Metropolis dynamics of an Ising chain with a three-spin coupling

Each site of an infinite chain has a spin + or −. A configuration's weight has a factor 3/2 for each triple of consecutive spins whose product is + and 1/2 for each + spin. Each site flips at the rate min(1, new weight/old weight). Bound the generator's gap Δ in equilibrium.

All bounds are rounded outwards (lower ones down, upper ones up), and the certificate's g − Σa is rounded down. The percentage width comes from the printed bounds.

Minus the generator is H = Σhᵢ, where hᵢ flips site i (the dot), and is a projector times the sum g of its two rates:
context | + → − | − → + | g
++·++ −−·−− | 16/27 | 1 | 43/27
++·+− ++·−− +−·−− −+·++ −−·++ −−·−+ | 1 | 3/4 | 7/4
++·−+ +−·++ +−·−+ −+·+− −+·−− −−·+− | 1 | 1/3 | 4/3
+−·+− −+·−+ | 1 | 4/27 | 31/27

Path coupling gives Δ ≥ κ if a one-site difference between two copies always heals faster, by κ, than it spreads. It spreads to a neighbour at the difference of that neighbour's two flip rates. The worst contexts, one for each net rate:
context | healing rate | spreading rates at offsets −2,−1,1,2 | net
++−−·−−++ | 43/27 | 5/12, 65/108, 65/108, 5/12 | −4/9
+−−+·−+−− | 31/27 | 5/27, 11/27, 65/108, 11/27 | −49/108
++−−·−−−+ | 43/27 | 5/12, 65/108, 2/3, 5/12 | −55/108
+−−−·−−−+ | 43/27 | 5/12, 2/3, 2/3, 5/12 | −31/54
−−+−·+−−− | 31/27 | 11/27, 65/108, 11/27, 5/12 | −37/54
So it fails.

On 2 free sites (in parentheses) between fixed ones, the slowest blocks of H are
++(++,+−,−+,−−)++: [[32,−16,−16,0], [−27,54,0,−27], [−27,0,54,−27], [0,−9,−9,18]]/27, characteristic polynomial x(x − 2)(81x² − 312x + 214), eigenvalues 0, (52 − √778)/27, 2, (52 + √778)/27
++(++,+−,−+,−−)+− (and 1 more with this spectrum): [[172,−108,−64,0], [−81,189,0,−108], [−108,0,216,−108], [0,−36,−16,52]]/108, characteristic polynomial x(2916x³ − 16983x² + 29803x − 15334), eigenvalues 0, 0.923, 1.89, 3.01
−+(++,+−,−+,−−)+−: [[216,−108,−108,0], [−81,189,0,−108], [−81,0,189,−108], [0,−16,−16,32]]/108, characteristic polynomial x(4x − 7)(108x² − 437x + 304), eigenvalues 0, 0.893, 7/4, 3.15
−−(++,+−,−+,−−)−−: [[54,−27,−27,0], [−9,25,0,−16], [−9,0,25,−16], [0,−27,−27,54]]/27, eigenvalues 0, 25/27, 2, 79/27

On 3 free sites, the slowest blocks of H are
+−(+++,++−,+−+,+−−,−++,−+−,−−+,−−−)−+: [[324,−108,−108,0,−108,0,0,0], [−36,252,0,−108,0,−108,0,0], [−36,0,252,−108,0,0,−108,0], [0,−36,−36,180,0,0,0,−108], [−36,0,0,0,252,−108,−108,0], [0,−16,0,0,−16,96,0,−64], [0,0,−36,0,−36,0,180,−108], [0,0,0,−81,0,−108,−81,270]]/108, eigenvalues 0, 0.961, 4/3, 1.82, 2.48, …
+−(+++,++−,+−+,+−−,−++,−+−,−−+,−−−)−− (and 1 more with this spectrum): [[324,−108,−108,0,−108,0,0,0], [−81,297,0,−108,0,−108,0,0], [−36,0,252,−108,0,0,−108,0], [0,−36,−81,225,0,0,0,−108], [−36,0,0,0,252,−108,−108,0], [0,−16,0,0,−36,116,0,−64], [0,0,−36,0,−36,0,136,−64], [0,0,0,−81,0,−108,−108,297]]/108, eigenvalues 0, 0.953, 1.32, 1.87, 2.66, …

A short certificate, checked exactly, is M = 0.5{h₁,h₂} + 0.5{h₂,h₃} + {h₁,h₃} + ΣᵢΣ_P aᵢ(P) g(P) Pᵢ ≥ 0, where h = Σg(P) P, with one projector P for each context:
context | g | a₁, a₂, a₃ | g − Σa
++·++ | 43/27 | −0.1, 1.1, −0.15 | 0.742
++·+− | 7/4 | −0.1, 1.15, −0.04 | 0.74
++·−+ | 4/3 | 0.4, 0.05, 0.14 | 0.743
++·−− | 7/4 | 0.5, −0.4, 0.91 | 0.74
+−·++ | 4/3 | 0.15, 0.05, 0.39 | 0.743
+−·+− | 31/27 | −0.1, 0.05, 0.45 | 0.748
+−·−+ | 4/3 | 0.35, −0.05, 0.29 | 0.743
+−·−− | 7/4 | 0.3, 0.55, 0.16 | 0.74
−+·++ | 7/4 | 0, 1.15, −0.14 | 0.74
−+·+− | 4/3 | 0.4, −0.25, 0.44 | 0.743
−+·−+ | 31/27 | 0.45, 0.05, −0.1 | 0.748
−+·−− | 4/3 | 0.15, 0.25, 0.19 | 0.743
−−·++ | 7/4 | 0.85, −0.35, 0.51 | 0.74
−−·+− | 4/3 | 0.2, 0.25, 0.14 | 0.743
−−·−+ | 7/4 | 0.15, 0.55, 0.31 | 0.74
−−·−− | 43/27 | 0.23, 0.38, 0.24 | 0.742
The anticommutators have total weight 1 at each distance up to 2, as in H², and farther terms commute and have products ≥ 0. So the translates of M add up to at most H² − 0.74H, and Δ ≥ 0.74.

The transfer matrix on ++, +−, −+, −− is [[3,4,0,0], [0,0,2,6], [2,6,0,0], [0,0,3,4]]/4. From 64x⁴ − 112x³ − 40x + 25 = 0 its top eigenvalue is 1.869, with left vector (1, 2.331, 2.238, 4.024) and right (1, 1.119, 1.166, 1.006). Unrounded, these give P(+++) = 0.0391, P(++−) = 0.0583, P(+−+) = 0.0708, P(+−−) = 0.183, P(−++) = 0.0583, P(−+−) = 0.196, P(−−+) = 0.183, P(−−−) = 0.211, which add up to 1 before rounding.

Upper bounds. A test function Σₓe^(ikx)uₓ gives Δ ≤ f/S, its Dirichlet form over its variance, per site. Below, [w] is 1 where the string w occurs and 0 elsewhere. For u = spin at k = 2π/3, f sums probability × rate × |change|² over one direction of each move that contributes: ++(−→+)++ 0.00373 × 1 × 4; ++(−→+)+− 0.0125 × 3/4 × 4; ++(−→+)−+ 0.0196 × 1/3 × 4; ++(−→+)−− 0.0225 × 3/4 × 4; −+(−→+)++ 0.0125 × 3/4 × 4; −+(−→+)+− 0.0420 × 1/3 × 4; −+(−→+)−+ 0.0657 × 4/27 × 4; −+(−→+)−− 0.0756 × 1/3 × 4; +−(−→+)++ 0.0196 × 1/3 × 4; +−(−→+)+− 0.0657 × 4/27 × 4; +−(−→+)−+ 0.0456 × 1/3 × 4; +−(−→+)−− 0.0525 × 3/4 × 4; −−(−→+)++ 0.0225 × 3/4 × 4; −−(−→+)+− 0.0756 × 1/3 × 4; −−(−→+)−+ 0.0525 × 3/4 × 4; −−(−→+)−− 0.0604 × 1 × 4. S is the Fourier sum of the covariances at all distances, and both come from unrounded values. The best few distinct bounds from each length of string, with k the best multiple of π/2 or π/3 for each u:
u | mean | covariance at distance 0, 1, … | k | S | f | Δ ≤
spin | −0.297 | 0.912, −0.105, −0.0548 | 2π/3 | 1.16 | 1.23 | 1.07
[+−] | 0.254 | 0.190, −0.0646, −0.0100 | 2π/3 | 0.290 | 0.366 | 1.27
[−−] | 0.394 | 0.239, 0.0555, −0.0426 | 2π/3 | 0.2376 | 0.2710 | 1.15
[+−−] | 0.183 | 0.150, −0.0336, −0.0336 | 2π/3 | 0.247 | 0.352 | 1.43
[−+−] | 0.196 | 0.157, −0.0383, 0.00369 | 2π/3 | 0.221 | 0.257 | 1.17
[−+−−] | 0.141 | 0.121, −0.0200, −0.0200, 0.0166 | 2π/3 | 0.198 | 0.272 | 1.38
Optimizing u on 3, 4, 5, 7, 9 sites (4, 8, 16, 64, 256 parameters, 0.3 s) gives Δ ≤ 0.968, 0.9618, 0.9588, 0.9584, 0.9584 at k = 2π/3.

Lower bounds. Let εₘ be the least nonzero level of m consecutive terms with the worst fixed boundary. Terms more than 2 apart commute, so their products are ≥ 0, and ‖h‖ ≤ 7/4. Squaring the block and adding its translates, as Knabe did, then gives Δ ≥ (mεₘ − 2² × 7/4)/(m − 2). Gosset and Mozgunov's weights j(m + 1 − j) on the terms give (225/196)(ε₈ − 14/15) at m = 8. More flexibly, a semidefinite program makes Σᵢⱼhᵢhⱼ/(m − |i − j|) − γΣhᵢ/m + Y⊗1 − 1⊗Y ≥ 0 on the block, where Y acts on the excited states of m − 1 terms, within each class of strings that they connect. Over all translates Y cancels and only distant products are missing, so H² ≥ γH and Δ ≥ γ.
m | largest matrix | εₘ ≥ | that boundary | Knabe | Gosset–Mozgunov | unknowns in Y | γ | seconds
3 | 8 | 0.9529 | +−…−− | none | none | 96 | 0.902 | 0.04
4 | 16 | 0.9564 | −+…−− | none | none | 448 | 0.938 | 0.1
5 | 32 | 0.9323 | −−…−− | none | none | 1920 | 0.9536 | 1
6 | 64 | 0.9497 | +−…−− | none | none | – | not run | 0.03
7 | 128 | 0.9517 | −+…−− | none | none | – | not run | 0.08
8 | 256 | 0.9409 | −−…−− | 0.0878 | 0.00868 | – | not run | 0.4

What mattered at m = 5. Each version of that inequality is limited by a worst block state (uncertified), whose products at distance 0, 1, … add up to about the best γ, in units of its energy. With Y = 0 it has 18, 30, 4, 30, 18% of its energy on successive terms, whereas Y forces equal shares.
version | % of its energy in the leading contexts | products by distance | γ
Y = 0 | −−·−−: 43, −+·−−: 12, −−·+−: 12, +−·−−: 9, the rest: 24 | 1.527, −0.568, −0.229, 0.005, 0.0004 | 0.735
no products beyond distance 2 | −−·−−: 34, +−·−−: 12, −−·−+: 12, −+·−−: 8, the rest: 34 | 1.527, −0.415, −0.191 | 0.921
full | −−·−−: 31.2, +−·−−: 13.2, −−·−+: 13.2, −+·−−: 8.2, the rest: 34.2 | 1.539, −0.368, −0.230, 0.008, 0.005 | 0.9536

So 0.9536 ≤ Δ ≤ 0.9584, a width of 0.50% of the upper bound.